A particle in a wavy disc with the harmonics 1, 2 and 3

A hard wall follows (ρ cos t, ρ sin t), with ρ = 1 + 0.2 cos t + 0.1 cos 2t + 0.05 cos 3t. Bound the lowest eigenvalue λ of the continuum −∇² inside.

Bounds, including those on the sums u and v, are rounded outwards (lower ones down, upper ones up). Percentages come from the printed bounds.

The area is 1.02625π, so Faber–Krahn gives λ ≥ 5.635. In polar coordinates, these two sums solve −∇²ψ = k²ψ exactly, for k = 2.38 and 2.42:

u = J₀(2.38r) + 0.45 J₁(2.38r) cos θ + 0.31 J₂(2.38r) cos 2θ + 0.32 J₃(2.38r) cos 3θ − 0.29 J₄(2.38r) cos 4θ
v = J₀(2.42r) + 0.47 J₁(2.42r) cos θ + 0.32 J₂(2.42r) cos 2θ + 0.31 J₃(2.42r) cos 3θ − 0.26 J₄(2.42r) cos 4θ

Along the part of the wall that symmetry doesn't repeat, with each term rounded to four decimals and left out if that gives zero:

t | r | u on the wall | v on the wall
0° | 1.350 | −0.3236 + 0.1152 + 0.1497 + 0.1105 − 0.0469 = 0.0049 | −0.3368 + 0.1101 + 0.1537 + 0.1096 − 0.0441 = −0.0075
15° | 1.315 | −0.3009 + 0.1257 + 0.1304 + 0.0750 − 0.0217 = 0.0085 | −0.3156 + 0.1218 + 0.1342 + 0.0746 − 0.0204 = −0.0054
30° | 1.223 | −0.2285 + 0.1448 + 0.0750 + 0.0175 = 0.0088 | −0.2462 + 0.1440 + 0.0776 + 0.0165 = −0.0081
45° | 1.106 | −0.1119 + 0.1469 − 0.0546 + 0.0254 = 0.0058 | −0.1321 + 0.1491 − 0.0547 + 0.0240 = −0.0137
60° | 1.000 | 0.0130 + 0.1180 − 0.0663 − 0.0622 + 0.0091 = 0.0116 | −0.0079 + 0.1212 − 0.0695 − 0.0626 + 0.0086 = −0.0102
75° | 0.930 | 0.1032 + 0.0645 − 0.1067 − 0.0372 − 0.0071 = 0.0167 | 0.0827 + 0.0667 − 0.1122 − 0.0375 − 0.0067 = −0.0070
90° | 0.900 | 0.1428 − 0.1188 − 0.0126 = 0.0114 | 0.1226 − 0.1250 − 0.0120 = −0.0144
105° | 0.897 | 0.1469 − 0.0657 − 0.1025 + 0.0342 − 0.0062 = 0.0067 | 0.1267 − 0.0681 − 0.1079 + 0.0345 − 0.0059 = −0.0207
120° | 0.900 | 0.1428 − 0.1268 − 0.0594 + 0.0488 + 0.0063 = 0.0117 | 0.1226 − 0.1314 − 0.0625 + 0.0491 + 0.0060 = −0.0162
135° | 0.894 | 0.1510 − 0.1799 + 0.0339 + 0.0123 = 0.0173 | 0.1308 − 0.1864 + 0.0342 + 0.0117 = −0.0097
150° | 0.877 | 0.1741 − 0.2220 + 0.0576 + 0.0057 = 0.0154 | 0.1542 − 0.2304 + 0.0607 + 0.0055 = −0.0100
165° | 0.858 | 0.1996 − 0.2493 + 0.0972 − 0.0307 − 0.0053 = 0.0115 | 0.1800 − 0.2591 + 0.1024 − 0.0310 − 0.0051 = −0.0128
180° | 0.850 | 0.2106 − 0.2588 + 0.1110 − 0.0424 − 0.0103 = 0.0101 | 0.1911 − 0.2690 + 0.1169 − 0.0428 − 0.0098 = −0.0136

A fine grid with a bound on the second derivative proves u ≥ 0.0049 and v ≤ −0.0052 on the whole wall. As v(0) = 1, a nodal domain of v lies inside, so λ ≤ 2.42² = 5.8564. If u were negative somewhere inside, that nodal domain would have the level 2.38², and so by Faber–Krahn an area of at least 1.020π. For r ≤ 0.1, |Jₘ(x)| ≤ (x/2)ᵐ/m! gives u ≥ J₀(0.238) − 0.056 > 0. The remaining area 1.01625π is too small. So u is positive, and by Barta λ ≥ 2.38² = 5.6644. Linear programs for the coefficients, which must leave a margin for the gaps in the grid, give:

highest order | lower | upper | gap/upper | time
0 | 3.17 | 8.01 | 60% | 0.2 s
1 | 4.55 | 7.15 | 36% | 0.3 s
2 | 5.33 | 6.24 | 15% | 0.3 s
4 | 5.721 | 5.794 | 1.3% | 0.5 s
7 | 5.745 | 5.771 | 0.45% | 0.6 s
11 | 5.7560 | 5.7594 | 0.059% | 1.0 s
17 | 5.75726 | 5.75818 | 0.016% | 1.3 s

The best lower bound, 5.75726, beats Faber–Krahn by 2.2%.